Two-electron density-matrix bounds for boron trifluoride (BF₃), (12e, 10o)

The model geometry is planar D3h, with these bond lengths in Å: each B–F 1.31. H is the Coulomb Hamiltonian of 12 electrons in the 10 natural orbitals of a ¹A₁ CASSCF/def2-SVP solution, with 10 inner orbitals (6 a₁, 4 b₂) kept full. This finite model is defined by its integrals in double precision, and its lower bounds say nothing about the continuum.

Orbitals (C2v labels; main atomic weights; outer means beyond the valence shells):
1 (b₁): π(B–F); F 2p 80%, B 2p 19%
2 (a₂): nonbonding π; F2/F3 2p 100%
3 (b₁): nonbonding π; F1 2p 67%, F2/F3 2p 33%
4 (a₁): σ(B–F); F 2p 76%, B 2s 20%
5 (a₁): σ(B–F1); F1 2p 51%, F2/F3 2p 26%
6 (b₂): σ(B–F2, B–F3); F2/F3 2p 77%, B 2p 16%
7 (a₁): σ*(B–F); B 2s 59%, F 2p 13%, non-valence 19%
8 (b₁): π*(B–F); B 2p 70%, F 2p 17%, non-valence 13%
9 (a₁), 10 (b₂): partly outer

The determinant Φ with occupations |2222220000⟩ lies at −322.9334 hartree. E is H's lowest singlet eigenvalue, in millihartree (mEh) from there, and −E will be called the correlation energy. How closely does each positivity condition bound E, and what does it forbid?

Energy bounds are rounded outwards (lower ones down, upper ones up). The gaps and percentages that follow come from the printed numbers, and are rounded down where marked ≥.

⟨H⟩ is linear in the one- and two-electron density matrices (the moments), so its minimum under conditions that every state obeys is a lower bound, here certified in interval arithmetic. The minimizing moments are called the optimum. With annihilators a, occupations n = a†a and their total N, ⟨B†B⟩ ≥ 0 for any linear combination B of monomials aa (D), a†a† (Q) or a†a (G). For aaa (T1) or a†aa (T2), the three-electron terms cancel in ⟨B†B + BB†⟩ ≥ 0. The moments are spin-invariant, and obey the sum rules ⟨X(N − 12)⟩ = ⟨XS_z⟩ = 0 for X = 1 or a†a. So the 12 electrons form 21 singlet and 45 triplet pairs, and the 8 holes 10 and 18. The 737 distinct moments fill blocks of these sizes.
operators | A₁ | A₂ | B₁ | B₂
D, Q, spin 0 | 20 | 10 | 14 | 11
D, Q, spin 1 | 10 | 10 | 14 | 11
G, spin 0 | 30 | 20 | 28 | 22
G, spin 1 | 30 | 20 | 28 | 22
T1, spin 1/2 | 88 | 77 | 87 | 78
T1, spin 3/2 | 26 | 34 | 30 | 30
T2, spin 1/2 | 268 | 232 | 264 | 236
T2, spin 3/2 | 114 | 111 | 117 | 108

H couples Φ by V = 147 mEh to a function with occupations |2221121010⟩ that lies Δ = 3341 above it, so those two alone reach about Δ/2 − √(V² + Δ²/4) = −6.5. Full CI (3,564 ¹A₁ functions) gives a state Ψ with the leading weights |2222220000⟩ 0.967, |2221121010⟩ 0.0025, |2221211001⟩ 0.0025, |2122211100⟩ 0.0024, |2212121100⟩ 0.0024, |1221221100⟩ 0.0016 and occupations 1.994, 1.993, 1.993, 1.987, 1.983, 1.983, 0.021, 0.021, 0.013, 0.013. Ψ proves E ≤ −94.5076 and is numerically exact, so a lower bound's gap to that is its own slack. Among cheaper upper bounds, CISD (94 functions) gives −91.1, CISDT (467 functions) gives −92.64 and CISDTQ (1,425 functions) gives −94.466.

In the ladder, Pauli caps each spin orbital at one electron. An eigenvalue is the least value of a condition's mean square over B with coefficients of norm 1, and the last column has those below −10⁻⁵ of the next two conditions, at each optimum.
conditions | E ≥ | gap | gap over −E | seconds | eigenvalues
D | −13326 | 13231.4924 | 14000% | 0.3 | Q −3.5, G −17
D+Pauli | −11201 | 11106.4924 | 11752% | 0.4 | Q −1.0, G −10
DQ | −317 | 222.4924 | 235% | 0.3 | G −0.34, T1 −0.061
DG | −109.65 | 15.1424 | 16% | 0.3 | Q −0.021, T1 −0.015
DQG | −99.73 | 5.2224 | 5.5% | 0.4 | T1 −0.0024, T2 −0.0040
DQG+T1 | −96.63 | 2.1224 | 2.2% | 1.0 | T2 −0.0013
DQG+T2 | −94.6574 | 0.1498 | 0.16% | 7.6 | –
DQG+T1+T2 | −94.6574 | 0.1498 | 0.16% | 8.7 | –

D alone lets orbital 4 [σ(B–F)] hold 5.06 electrons, and Pauli closes 16% of the D gap.

The D+Pauli optimum violates Q, for example on orbital 3 [nonbonding π]. For B = a†₃↑a†₃↓, B†B = (1−n₃↑)(1−n₃↓) = 1 − n₃↑ − n₃↓ + n₃↑n₃↓ has the mean 0.001 in Ψ, but −0.998 in that optimum. In all, Q closes 98% of the D+Pauli gap. Imposing this inequality alone gives E ≥ −11189, or 0.1% of the gain from Q.

The DQ optimum violates G, for example on orbitals 4 [σ(B–F)] and 5 [σ(B–F1)]. Take B₁ = a†₅↓a₄↓ and B₂ = a†₄↑a₅↑.
rounded mean of | Ψ | DQ
B₁†B₁ = n₄↓(1−n₅↓) = n₄↓ − n₄↓n₅↓ | 0.008 | −0.001
B₂†B₂ = (1−n₄↑)n₅↑ = n₅↑ − n₄↑n₅↑ | 0.006 | −0.003
B₁†B₂ = a†₄↓a₅↓a†₄↑a₅↑ = a†₄↑a†₄↓a₅↓a₅↑ | 0.002 | 0.010
The last column's −0.003 for B₂ is already impossible, and the cross term makes it worse. For B = B₁ − B₂, ⟨B†B⟩ = −0.001 − 0.003 − 2×0.010 = −0.024, against 0.010 in Ψ. In all, G closes 98% of the DQ gap. Imposing this 2×2 block alone gains next to nothing. All of G on these 2 orbitals gives E ≥ −312, or 2.3% of the gain from G.

The DG optimum violates Q, for example on orbitals 1 [π(B–F)] and 8 [π*(B–F)]. Take B₁ = a†₈↑a†₈↓ and B₂ = a†₁↑a†₁↓.
rounded mean of | Ψ | DG
B₁†B₁ = (1−n₈↑)(1−n₈↓) = 1 − n₈↑ − n₈↓ + n₈↑n₈↓ | 0.9828 | 0.9839
B₂†B₂ = (1−n₁↑)(1−n₁↓) = 1 − n₁↑ − n₁↓ + n₁↑n₁↓ | 0.0009 | −0.0004
B₁†B₂ = a₈↓a₈↑a†₁↑a†₁↓ = a†₁↑a†₁↓a₈↓a₈↑ | −0.0275 | −0.0459
The last column's −0.0004 for B₂ is already impossible, and the cross term makes it worse. For B = B₁ + 13B₂, ⟨B†B⟩ = 0.9839 − 169×0.0004 − 26×0.0459 = −0.2771, against 0.4199 in Ψ. In all, Q closes 66% of the DG gap. Imposing this 2×2 block alone gains next to nothing. All of Q on these 2 orbitals gains next to nothing.

The DQG optimum violates T1, for example on orbitals 5 [σ(B–F1)], 6 [σ(B–F2, B–F3)], 7 [σ*(B–F)] and 9, 10 [partly outer]. Take B₁ = a₁₀↑a₉↑a₅↑, B₂ = a₁₀↑a₇↑a₅↑ and B₃ = a₉↑a₇↑a₆↑ (braces are anticommutators).
rounded mean of | Ψ | DQG
{B₁†, B₁} = n₅↑n₉↑n₁₀↑ + (1−n₅↑)(1−n₉↑)(1−n₁₀↑) = 1 − n₅↑ − n₉↑ − n₁₀↑ + n₅↑n₉↑ + n₅↑n₁₀↑ + n₉↑n₁₀↑ | 0.0036 | 0.0042
{B₂†, B₂} = n₅↑n₇↑n₁₀↑ + (1−n₅↑)(1−n₇↑)(1−n₁₀↑) | 0.0037 | 0.0016
{B₃†, B₃} = n₆↑n₇↑n₉↑ + (1−n₆↑)(1−n₇↑)(1−n₉↑) | 0.0037 | 0.0016
{B₁†, B₂} = [n₅↑n₁₀↑ − (1−n₅↑)(1−n₁₀↑)]a†₉↑a₇↑ = −(1 − n₅↑ − n₁₀↑)a†₉↑a₇↑ | 0.0020 | 0.0019
{B₁†, B₃} = −[n₉↑ + (1−n₉↑)]a†₅↑a†₁₀↑a₇↑a₆↑ = −a†₅↑a†₁₀↑a₇↑a₆↑ | −0.0020 | −0.0019
{B₂†, B₃} = [n₇↑ + (1−n₇↑)]a†₅↑a†₁₀↑a₉↑a₆↑ = a†₅↑a†₁₀↑a₉↑a₆↑ | 0.0014 | 0.0015
For B = B₁ − B₂ + B₃, the last column gives ⟨B†B + BB†⟩ = 0.0042 + 0.0016 + 0.0016 − 2×0.0019 − 2×0.0019 − 2×0.0015 = −0.0032, against 0.0002 in Ψ. In all, T1 closes 59% of the DQG gap. Imposing this 3×3 block alone gives E ≥ −99.57, or 5.2% of the gain from T1. All of T1 on these 5 orbitals gives E ≥ −99.34, or 13% of that gain.

The DQG optimum violates T2, for example on orbitals 4 [σ(B–F)], 5 [σ(B–F1)], 6 [σ(B–F2, B–F3)], 7 [σ*(B–F)], 8 [π*(B–F)] and 9, 10 [partly outer]. Take B₁ = a†₈↓a₇↑a₄↓, B₂ = a†₈↓a₁₀↑a₆↓ and B₃ = a†₈↓a₉↑a₅↓.
rounded mean of | Ψ | DQG
{B₁†, B₁} = n₄↓n₇↑(1−n₈↓) + (1−n₄↓)(1−n₇↑)n₈↓ = n₈↓ + n₄↓n₇↑ − n₄↓n₈↓ − n₇↑n₈↓ | 0.0069 | 0.0084
{B₂†, B₂} = n₆↓(1−n₈↓)n₁₀↑ + (1−n₆↓)n₈↓(1−n₁₀↑) | 0.0040 | 0.0018
{B₃†, B₃} = n₅↓(1−n₈↓)n₉↑ + (1−n₅↓)n₈↓(1−n₉↑) | 0.0040 | 0.0018
{B₁†, B₂} = [(1−n₈↓) + n₈↓]a†₄↓a†₇↑a₁₀↑a₆↓ = a†₄↓a†₇↑a₁₀↑a₆↓ | 0.0018 | 0.0027
{B₁†, B₃} = [(1−n₈↓) + n₈↓]a†₄↓a†₇↑a₉↑a₅↓ = a†₄↓a†₇↑a₉↑a₅↓ | −0.0018 | −0.0027
{B₂†, B₃} = [(1−n₈↓) + n₈↓]a†₆↓a†₁₀↑a₉↑a₅↓ = a†₆↓a†₁₀↑a₉↑a₅↓ | 0.0007 | 0.0012
For B = B₁ − 2B₂ + 2B₃, the last column gives ⟨B†B + BB†⟩ = 0.0084 + 4×0.0018 + 4×0.0018 − 4×0.0027 − 4×0.0027 − 8×0.0012 = −0.0084, against 0.0189 in Ψ. In all, T2 closes 97% of the DQG gap. Imposing this 3×3 block alone gives E ≥ −99.71, or 0.4% of the gain from T2. All of T2 on these 7 orbitals gives E ≥ −98.40, or 26% of that gain.

The DQG+T1 optimum violates T2, for example on orbitals 2, 3 [nonbonding π], 5 [σ(B–F1)], 6 [σ(B–F2, B–F3)], 7 [σ*(B–F)] and 8 [π*(B–F)]. Take B₁ = a†₇↑a₃↑a₂↑, B₂ = a†₅↑a₈↑a₂↑ and B₃ = a†₆↑a₈↑a₃↑.
rounded mean of | Ψ | DQG+T1
{B₁†, B₁} = n₂↑n₃↑(1−n₇↑) + (1−n₂↑)(1−n₃↑)n₇↑ = n₇↑ + n₂↑n₃↑ − n₂↑n₇↑ − n₃↑n₇↑ | 0.98326 | 0.98349
{B₂†, B₂} = n₂↑(1−n₅↑)n₈↑ + (1−n₂↑)n₅↑(1−n₈↑) | 0.00121 | 0.00077
{B₃†, B₃} = n₃↑(1−n₆↑)n₈↑ + (1−n₃↑)n₆↑(1−n₈↑) | 0.00121 | 0.00077
{B₁†, B₂} = [n₂↑ + (1−n₂↑)]a†₃↑a†₅↑a₈↑a₇↑ = a†₃↑a†₅↑a₈↑a₇↑ | 0.02189 | 0.02236
{B₁†, B₃} = −[n₃↑ + (1−n₃↑)]a†₂↑a†₆↑a₈↑a₇↑ = −a†₂↑a†₆↑a₈↑a₇↑ | −0.02189 | −0.02236
{B₂†, B₃} = −[n₈↑ + (1−n₈↑)]a†₂↑a†₆↑a₅↑a₃↑ = −a†₂↑a†₆↑a₅↑a₃↑ | −0.00033 | −0.00016
For B = B₁ − 19B₂ + 19B₃, the last column gives ⟨B†B + BB†⟩ = 0.98349 + 361×0.00077 + 361×0.00077 − 38×0.02236 − 38×0.02236 + 722×0.00016 = −0.04441, against 0.43150 in Ψ. In all, T2 closes 93% of the DQG+T1 gap. Imposing this 3×3 block alone gains next to nothing. All of T2 on these 6 orbitals gains next to nothing.

The optima's moments, here and above, are uncertified. In this selection, n with no arrow counts both spins.
rounded mean of | Ψ | DQG+T1+T2 | DQG+T1 | DQG | DQ
n₁ | 1.994 | 1.994 | 1.993 | 1.992 | 1.967
n₂, n₃ | 1.993 | 1.992 | 1.992 | 1.991 | 1.961
n₄ | 1.987 | 1.987 | 1.987 | 1.986 | 1.967
n₅, n₆ | 1.983 | 1.983 | 1.983 | 1.983 | 1.963
n₇ | 0.021 | 0.021 | 0.023 | 0.024 | 0.065
n₈ | 0.021 | 0.021 | 0.021 | 0.023 | 0.079
n₉, n₁₀ | 0.013 | 0.013 | 0.014 | 0.014 | 0.037
a†₉↑a†₉↓a₅↓a₅↑ | −0.035 | −0.035 | −0.037 | −0.043 | −0.112
a†₇↑a†₇↓a₅↓a₅↑ | −0.033 | −0.033 | −0.036 | −0.040 | −0.058
a†₈↑a†₈↓a₂↓a₂↑ | −0.033 | −0.033 | −0.036 | −0.039 | −0.117

So −94.6574 ≤ E ≤ −94.5076. CISD provably holds at least 91.1/99.73 ≥ 91.3% of the correlation energy by DQG, and 91.1/94.6574 ≥ 96.2% by DQG+T1+T2.